Building Bazley's bound for ¹Σ⁺, ³Σ⁺ and ³Π in He₂H₃⁵⁺ (line, R = 1.5 bohr)

Two electrons move in the continuum around fixed nuclei: He(1), H(1), He(2), H(2) and H(3) lie on a line in that order, with spacing R, where R = 1.5. In atomic units Ĥ = h₁ + h₂ + 1/r₁₂, with h = −∇²/2 − 2/r_He(1) − 1/r_H(1) − 2/r_He(2) − 1/r_H(2) − 1/r_H(3). Energies omit the nuclear repulsion, 1/1.5 + 3·2/1.5 + 1/3 + 2/3 + 4/3 + 1/4.5 + 2/4.5 + 2/6 = 8. The point group is C∞v, of whose rotations about the z axis only multiples of 45° are used to sort the states. In each of the sectors ¹Σ⁺ (totally symmetric), ³Σ⁺ and ³Π (transforming like x), the levels are E₀ ≤ E₁ ≤ …, with each multiplet counted once. Which configurations carry the lower bound on E₀?

Bounds are rounded outwards (lower ones down, upper ones up). Gaps and percentages come from the printed numbers.

The states of h below −1.23 are counted by the eigenvalues above 1 of its Birman–Schwinger kernel. Expanding that in 1925 Sturmians, with a bound on the rest, shows that eigenvalue number 24 is at most 0.985, so there are only 23: 9×σ + 5×π + 2×δ. Gaussian orbitals |i⟩ approximate those, and 4×σ + 3×π more, marked °, allow for correlation. Bounds on their residuals prove h ≥ Σ eᵢ|i⟩⟨i| − 1.23(1 − P), where P projects on all 33. These are the main ones used below, with their radius about the centre of charge, their mean inverse distance from each kind of centre (which shows where they sit) and their e:

orbital | √⟨r²⟩ | ⟨1/r_He(1)⟩ | ⟨1/r_H(1)⟩ | ⟨1/r_He(2)⟩ | ⟨1/r_H(2)⟩ | ⟨1/r_H(3)⟩ | e
1σ | 0.990 | 0.37 | 0.74 | 1.93 | 0.66 | 0.33 | −4.366
2σ | 2.41 | 1.77 | 0.83 | 0.46 | 0.27 | 0.19 | −3.824
3σ | 2.02 | 0.60 | 0.80 | 0.66 | 0.87 | 0.45 | −3.029
4σ | 2.33 | 0.55 | 0.75 | 0.76 | 0.76 | 0.57 | −2.665
1π | 1.9 | 0.38 | 0.59 | 0.67 | 0.45 | 0.28 | −2.391
5σ | 2.9 | 0.27 | 0.39 | 0.57 | 0.51 | 0.70 | −1.989
2π | 2.6 | 0.50 | 0.51 | 0.46 | 0.41 | 0.28 | −1.984
6σ | 3.0 | 0.36 | 0.50 | 0.46 | 0.58 | 0.55 | −1.875
3π | 3.1 | 0.36 | 0.38 | 0.42 | 0.43 | 0.38 | −1.607
4π | 3.5 | 0.30 | 0.34 | 0.37 | 0.31 | 0.23 | −1.377
10σ° | 2.8 | 0.60 | 0.57 | 0.84 | 0.54 | 0.39 | −1.119
8π° | 2.9 | 0.37 | 0.43 | 0.78 | 0.52 | 0.29 | −0.637

Without repulsion a configuration has its bare energy, the sum of its e. A state with an electron outside P is only known to lie above −4.366 − 1.23 = −5.596, a ceiling on every bound from these orbitals. Bazley's projection restores part of the repulsion: by Cauchy–Schwarz, 1/r₁₂ is at least the operator that is (Q r₁₂ Q)⁻¹ on a set Q of configurations and 0 elsewhere, so that replacement lowers every level. A bound is set either by an eigenvalue of the matrix inside Q or by something left outside. Q starts from the lowest configuration. Each later step adds the lowest one outside if that holds the bound down, and otherwise the one that gains most at that step. The first few give a certificate: with their bare energies D on a diagonal and a rounded matrix M ≥ Q r₁₂ Q, completing squares in D + M⁻¹ − x leaves as many negative ones as there are eigenvalues below x. That is done with the exact M⁻¹ and shown rounded, without terms under 0.0005, and rounding M and x can leave it a little below the table's row for the same configurations. The conclusions use each table's last row, and not these short certificates.

¹Σ⁺ has 13·14/2 (σ⊗σ) + 8·9/2 (π⊗π) + 2·3/2 (δ⊗δ) = 130 configurations. From above, 256 correlated Gaussians give −7.8674, which leaves 0.8646 to recover from bare (1σ)².

added to Q | its bare energy | bound set by | E₀ ≥ | recovered
(1σ)² | −4.366 − 4.366 = −8.732 | 1σ 2σ | −8.190 | 62.7%
1σ 2σ | −4.366 − 3.824 = −8.190 | Q's matrix | −7.936 | 92.1%
1σ 3σ | −4.366 − 3.029 = −7.395 | Q's matrix | −7.931 | 92.6%
1σ 5σ | −4.366 − 1.989 = −6.355 | Q's matrix | −7.925 | 93.3%
1σ 4σ | −4.366 − 2.665 = −7.031 | Q's matrix | −7.921 | 93.8%
(2σ)² | −3.824 − 3.824 = −7.648 | Q's matrix | −7.917 | 94.3%
1σ 10σ° | −4.366 − 1.119 = −5.485 | Q's matrix | −7.913 | 94.7%
all 130 |  | Q's matrix | −7.890 | 97.4%

For the first three, with x = −7.931:

rows of M | rows of M⁻¹, to four decimals | diagonal of D + M⁻¹ − x
1.172  −0.332  0.100 | 0.8859  0.1092  −0.0200 | 0.0849
−0.332  2.608  −0.467 | 0.1092  0.4147  0.0972 | 0.1557
0.100  −0.467  1.880 | −0.0200  0.0972  0.5571 | 1.0931

The quadratic form is about 1.093(v₃ − 0.018v₁ + 0.089v₂)² + 0.147(v₂ + 0.754v₁)² + 0.0008v₁². Outside Q nothing is below (2σ)² at −7.648, so E₀ ≥ −7.931.

³Σ⁺ has 13·12/2 (σ⊗σ) + 8·7/2 (π⊗π) + 2·1/2 (δ⊗δ) = 107 configurations. From above, 256 correlated Gaussians give −7.8048, which leaves 0.3852 to recover from bare 1σ 2σ.

added to Q | its bare energy | bound set by | E₀ ≥ | recovered
1σ 2σ | −4.366 − 3.824 = −8.190 | Q's matrix | −7.837 | 91.6%
2σ 3σ | −3.824 − 3.029 = −6.853 | Q's matrix | −7.828 | 94.0%
1σ 4σ | −4.366 − 2.665 = −7.031 | Q's matrix | −7.825 | 94.8%
1σ 3σ | −4.366 − 3.029 = −7.395 | Q's matrix | −7.822 | 95.5%
1σ 6σ | −4.366 − 1.875 = −6.241 | Q's matrix | −7.821 | 95.8%
2σ 5σ | −3.824 − 1.989 = −5.813 | Q's matrix | −7.820 | 96.1%
2σ 10σ° | −3.824 − 1.119 = −4.943 | Q's matrix | −7.820 | 96.1%
all 107 |  | Q's matrix | −7.815 | 97.4%

For the first three, with x = −7.827:

rows of M | rows of M⁻¹, to four decimals | diagonal of D + M⁻¹ − x
2.84  −0.53  −0.32 | 0.3679  0.0574  0.0449 | 0.0049
−0.53  3.20  0.25 | 0.0574  0.3241  −0.0272 | 1.2981
−0.32  0.25  2.30 | 0.0449  −0.0272  0.4440 | 1.2400

The quadratic form is about 1.298(v₂ + 0.044v₁ − 0.021v₃)² + 1.239(v₃ + 0.037v₁)² + 0.0006v₁². Outside Q nothing is below 1σ 3σ at −7.395, so E₀ ≥ −7.827, against the table's −7.825.

³Π has 13·8 (σ⊗π) + 8·2 (π⊗δ) = 120 configurations. From above, 256 correlated Gaussians give −6.2306, which leaves 0.5264 to recover from bare 1σ 1π.

added to Q | its bare energy | bound set by | E₀ ≥ | recovered
1σ 1π | −4.366 − 2.391 = −6.757 | 1σ 2π | −6.350 | 77.3%
1σ 2π | −4.366 − 1.984 = −6.350 | Q's matrix | −6.276 | 91.4%
1σ 3π | −4.366 − 1.607 = −5.973 | Q's matrix | −6.271 | 92.3%
1σ 4π | −4.366 − 1.377 = −5.743 | Q's matrix | −6.267 | 93.1%
1π 5σ | −2.391 − 1.989 = −4.380 | Q's matrix | −6.264 | 93.7%
4σ 1π | −2.665 − 2.391 = −5.056 | Q's matrix | −6.262 | 94.0%
1σ 8π° | −4.366 − 0.637 = −5.003 | Q's matrix | −6.260 | 94.4%
all 120 |  | Q's matrix | −6.241 | 98.0%

For the first three, with x = −6.273:

rows of M | rows of M⁻¹, to four decimals | diagonal of D + M⁻¹ − x
2.08  −0.25  −0.38 | 0.4966  0.0419  0.0591 | 0.0126
−0.25  2.68  0.20 | 0.0419  0.3785  −0.0196 | 0.3015
−0.38  0.20  3.05 | 0.0591  −0.0196  0.3365 | 0.6365

The quadratic form is about 0.637(v₃ + 0.093v₁ − 0.031v₂)² + 0.301(v₂ + 0.145v₁)² + 0.0008v₁². Outside Q nothing is below 2σ 1π at −6.215, so E₀ ≥ −6.273, against the table's −6.271.

Taking out of the full Q every configuration with an orbital of one symmetry lowers the bounds by:

orbitals | ¹Σ⁺ | ³Σ⁺ | ³Π
σ | 0.842 (to bare (1σ)²) | 0.375 (to bare 1σ 2σ) | 0.516 (to bare 1σ 1π)
π | 0.008 | 0.001 | 0.516 (to bare 1σ 1π)
δ | under 0.001 | under 0.001 | 0.003

The full bounds took 32 s. In the vector that attains each (uncertified), the slack comes from the projected repulsion and from replacing h by e. Those two parts reach from the unrounded bound up to that vector's own true energy, and so need not add up to the gap to the Gaussians' upper bound. That gap is also given relative to the ionization energy (the ion's ground energy, from a separate trial function, less this level's upper bound: −4.364 + 7.867 = 3.503 for ¹Σ⁺, −4.364 + 7.804 = 3.440 for ³Σ⁺, −4.364 + 6.230 = 1.866 for ³Π).

sector | leading weights | true − projected repulsion | ⟨h₁ + h₂⟩ − bare | gap
¹Σ⁺ | 1σ 2σ 0.519, (1σ)² 0.456, (2σ)² 0.012 | 0.5482 − 0.5264 = 0.0218 | 0.0069 | 0.0226 (0.65%)
³Σ⁺ | 1σ 2σ 0.991, 1σ 3σ 0.0035, 2σ 3σ 0.0029 | 0.3669 − 0.3652 = 0.0017 | 0.0084 | 0.0102 (0.30%)
³Π | 1σ 1π 0.942, 1σ 2π 0.029, 1σ 3π 0.013 | 0.4862 − 0.4775 = 0.0087 | 0.0034 | 0.0104 (0.56%)